A one-dimensional cluster A₂BC with contact forces

The real line holds two bosons A of mass 1, one particle B of mass 1 and one particle C of mass 2. H = Σpᵢ²/2mᵢ + Σgᵢⱼδ(xᵢ − xⱼ) over six pairs (ħ = 1), where g(AA) = 2, g(AB) = 0, g(AC) = −3 and g(BC) = −1. Is A₂BC stable, and where is the bottom E of its spectrum?

Decimal bounds are rounded outwards (lower ones down, upper ones up). Percentages come from the printed bounds.

A pair of reduced mass μ has the cusp exp(−κ|x|), with κ = −μg: κ(AA) = −2 × 1/2 = −1, κ(AB) = 0 × 1/2 = 0, κ(AC) = 3 × 2/3 = 2 and κ(BC) = 1 × 2/3 = 2/3. So AC is bound at −½ × 2 × 3 = −3 and BC is bound at −½ × 2/3 × 1 = −1/3.

Hall–Post: the internal kinetic energy is the sum of the pairs' relative ones with weights (mᵢ + mⱼ)/5, and each weight divides that pair's energy. Dropping the AA repulsion leaves E ≥ −2 × 3/(3/5) − (1/3)/(3/5) = −95/9 ≥ −10.5556.

Barta: E is at least the least Hψ/ψ of any positive ψ. The product ψ of the six cusps cancels every δ, and decays in each gap at the rate a = Σκ of the pairs spanning it. With vᵢ = −∂ᵢ ln ψ/mᵢ, the six orderings up to reflection have
ordering | a | v | Hψ/ψ = −Σ½mv² | probability
AABC | 1, 4, 14/3 | −1, −3, −2/3, 7/3 | −1/2 − 9/2 − 2/9 − 49/9 = −32/3 | 1/42
AACB | 1, 4, 2/3 | −1, −3, 5/3, 2/3 | −1/2 − 9/2 − 25/9 − 2/9 = −8 | 1/6
ABAC | 1, 5/3, 14/3 | −1, −2/3, −3, 7/3 | −1/2 − 2/9 − 9/2 − 49/9 = −32/3 | 2/35
ABCA | 1, 5/3, 1 | −1, −2/3, 1/3, 1 | −1/2 − 2/9 − 1/9 − 1/2 = −4/3 | 4/15
ACAB | 1, 5/3, 2/3 | −1, −1/3, 1, 2/3 | −1/2 − 1/9 − 1/2 − 2/9 = −4/3 | 2/5
BAAC | 2/3, 5/3, 14/3 | −2/3, −1, −3, 7/3 | −2/9 − 1/2 − 9/2 − 49/9 = −32/3 | 3/35
The least value, in AABC, ABAC and BAAC, proves E ≥ −32/3 ≥ −10.6667. The probabilities go as 1/Πa, and averaging gives E ≤ −4.

The v need not be a gradient. Squaring ∂ᵢ + mᵢvᵢ proves E ≥ −max Σ½mv² whenever the separation speeds of two neighbours, before and after their exchange, add up to at least −2g: −4 for AA, 0 for AB, 6 for AC and 2 for BC. The optimum rounds to this, with v reversed and negated in mirror images.
ordering | v | Σ½mv²
AABC | −0.16, −2.16, −0.85, 1.59 | 5.23495
AACB | −0.58, −2.58, 1.2, 0.76 | 5.2252
ABAC | −0.7, −0.67, −1.98, 1.67 | 5.21855
ABCA | −1.89, −0.87, 0.13, 2.48 | 5.2566
ACAB | −2.37, −0.26, 1.96, 0.94 | 5.23865
BAAC | −0.33, −0.36, −2.36, 1.53 | 5.24495
In ACAB, for instance, AC has 2.11 + 3.89 = 6 with CAAB, CA has 2.22 + 3.78 = 6 with AACB and AB has −1.02 + 1.02 = 0 with ACBA. Hence E ≥ −5.2566.

For an upper bound, let the rate in a gap depend freely on the two groups that it separates: a = 1.6 for A–ABC, 0.77 for B–A₂C, 4.1 for C–A₂B, 3.8 for A₂–BC and 2.2 for AB–AC.
ordering | probability, rounded to sum to 1 | v | Σ½mv² | contacts Σga
AABC | 0.0396 | −1.6, −2.2, −0.3, 2.05 | 7.948 | 3.2 − 4.1 = −0.9
AACB | 0.2107 | −1.6, −2.2, 1.515, 0.77 | 6.292 | 3.2 − 11.4 − 0.77 = −8.97
ABAC | 0.0684 | −1.6, −0.6, −1.9, 2.05 | 7.468 | −12.3
ABCA | 0.1752 | −1.6, −0.6, 0.3, 1.6 | 2.830 | −2.2 − 4.8 = −7
ACAB | 0.3640 | −1.6, −0.3, 1.43, 0.77 | 2.689 | −4.8 − 6.6 = −11.4
BAAC | 0.1421 | −0.77, −1.43, −1.9, 2.05 | 7.326 | 4.4 − 12.3 = −7.9
The unrounded entries give E ≤ −4.5991, and sums of 3, 8 and 24 such functions, with identical particles told apart and then symmetrized, give −4.7464, −4.7734 and −4.7924 (1.1 s).

Against E ≤ −4.7924, relative gaps are 120% for Hall–Post, 123% for Barta and 9.3% for the unrounded v, whose bound is −5.2369 (10 ms). Dropping the AA repulsion lowers that to −6.568.

The same bound on the fragments gives thresholds of at least −4.8890 for B + A₂C, at least −3.3700 for A + ABC, −3 for AB + AC, −1/3 for A₂ + BC and 0 for C + A₂B. The upper bound is not below the value for B + A₂C, so stability is left open.